A moment hierarchy for spins 1 on a trivalent cage of 4 triangles and 12 hexagons

All 28 sites have spin s = 1. H = Σ J Sᵢ·Sⱼ over 42 bonds:
J = 1 on the path 1–2–…–28, 1–11, 1–12, 2–8, 3–14, 4–6, 5–16, 7–18, 9–20, 10–28, 13–27, 15–25, 17–23, 19–21, 22–28, 24–26
It has 2.3×10¹³ states and 12 site symmetries. Enclose its ground-state energy E₀.

Bounds are rounded outwards (lower ones down, upper ones up). Gaps and percentages come from the printed bounds.

Luttinger–Tisza. As a matrix, J + diag(μ) ⪰ 0 for μ = 2 on {1,4,5,6,11,12,19,20,21,24,25,26}, 2.84 on {2,3,7,9,10,13,15,16,18,22,23,27} and 2.73 on {8,14,17,28}. Then H + ½Σ μSᵢ² is a sum of squares, and E₀ ≥ −½Σ μ s(s+1) = −½(12×2×2 + 12×2.84×2 + 4×2.73×2) ≥ −69.000. With s² instead, unentangled states have ⟨H⟩ ≥ −34.500.

Or split H into solvable pieces and their symmetry images, and add up the minima. S(A) sums the spins on the sites A:
  0.5 S₂·S(1,3,8) ≥ −0.5×1×(3 + 1) = −2 [12 images]
  0.5 S(1,11,12)² ≥ 0; likewise S(4,5,6)², S(19,20,21)² and S(24,25,26)²
  0.5 S₂·S(1,8) ≥ −0.5×1×(2 + 1) = −1.5 [12 images]
Pairs in several pieces get their full J: 2×0.5 = 1 on 1–2, 2–3, 2–8 (and pairs equivalent by symmetry). Subtract the squares' s(s+1) terms, 6×2 = 12. So E₀ ≥ −12×2 − 12×1.5 − 12 = −54. Luttinger–Tisza's optimum would make 0.5 S₂·S(1,3,8) ≈ −2.84, below its minimum.

Singlets on 1–2, 3–14, 4–6, 5–16, 7–8, 9–20, 10–28, 11–12, 13–27, 15–25, 17–23, 18–19, 21–22, 24–26 give E₀ ≤ −14×2 = −28.

Matrix-product states of spin 0 keeping 10, 30, 100 and 300 multiplets (56 s) certify E₀ ≤ −42.423, −43.863, −44.527 and −44.690. From below, minimize ⟨H⟩ over moments that obey ⟨O†O⟩ ≥ 0 for O in a growing span of operators, and two commutator conditions that any ground state meets. Quadratics are Sᵢ·Sⱼ, Sᵢ×Sⱼ and the symmetric traceless tensors SᵢᵃSⱼᵇ (also with i = j). Gaps are relative to the best trial energy, −44.690:
  the identity and the 28 spins, which is Luttinger–Tisza with the best μ (35 moments, <0.1 s): E₀ ≥ −68.938, gap 54%
  + quadratics on the 42 bonds (377 moments, 0.3 s): E₀ ≥ −47.596, gap 6.5%
  + quadratics on 114 pairs within distance 2 (1693 moments, 4 s): E₀ ≥ −46.954, gap 5.1%
  + ⟨[H, Sᵢ·Sⱼ×Sₖ]⟩ = 0 on connected sites (1693 moments, 5 s): no gain at this precision
  + ⟨[O†, [H, O]]⟩ ≥ 0 on bonds (1693 moments, 5 s): E₀ ≥ −46.951, gap 5.1%
So −1.6769 ≤ E₀/28 ≤ −1.5960. Entanglement gains at least −34.5 + 44.69 = 10.19, and the enclosure's width, 2.261, is 22% of that.

The quadratics gain 21.984 in reaching −46.954. That bound falls to −48.742 (8% of the gain lost) without Sᵢ·Sⱼ, falls to −58.157 (51% of the gain lost) without Sᵢ×Sⱼ and barely changes without the tensors.

Uncertified mean ⟨Sᵢ·Sⱼ⟩ in the last relaxation (trial state in brackets), for 108 of the 378 pairs:
  distance 1: −1.339 (−1.331) on 12 pairs like 1–2, −0.801 (−0.709) on 12 pairs like 1–11, −1.138 (−1.092) on 6 pairs like 2–3, −1.204 (−1.138) on 12 pairs like 2–8
  distance 2: 0.757 (0.762) on 12 pairs like 1–3, 0.747 (0.757) on 12 pairs like 1–8, 0.450 (0.435) on 12 pairs like 1–10
  distance 3: −0.748 (−0.719) on 6 pairs like 1–4
  distance 4: 0.205 (0.161) on 12 pairs like 1–5
  distance 5: −0.214 (−0.170) on 12 pairs like 1–16
The pieces' gap of 21% arises as the trial state's unrounded correlations give 0.5 S₂·S(1,3,8) ≈ −1.78 against −2, 0.5 S(1,11,12)² ≈ 0.87 against 0 and 0.5 S₂·S(1,8) ≈ −1.23 against −1.5.

With ⟨H⟩ at most the trial energy, quadratics and commutators certify that in any ground state ⟨Sᵢ·Sⱼ⟩, averaged over the 12 pairs like 1–11, is in [−0.887, −0.52], out of [−2, 1]. Likewise S(S+1) ≤ 29.5, so the total spin is at most 4.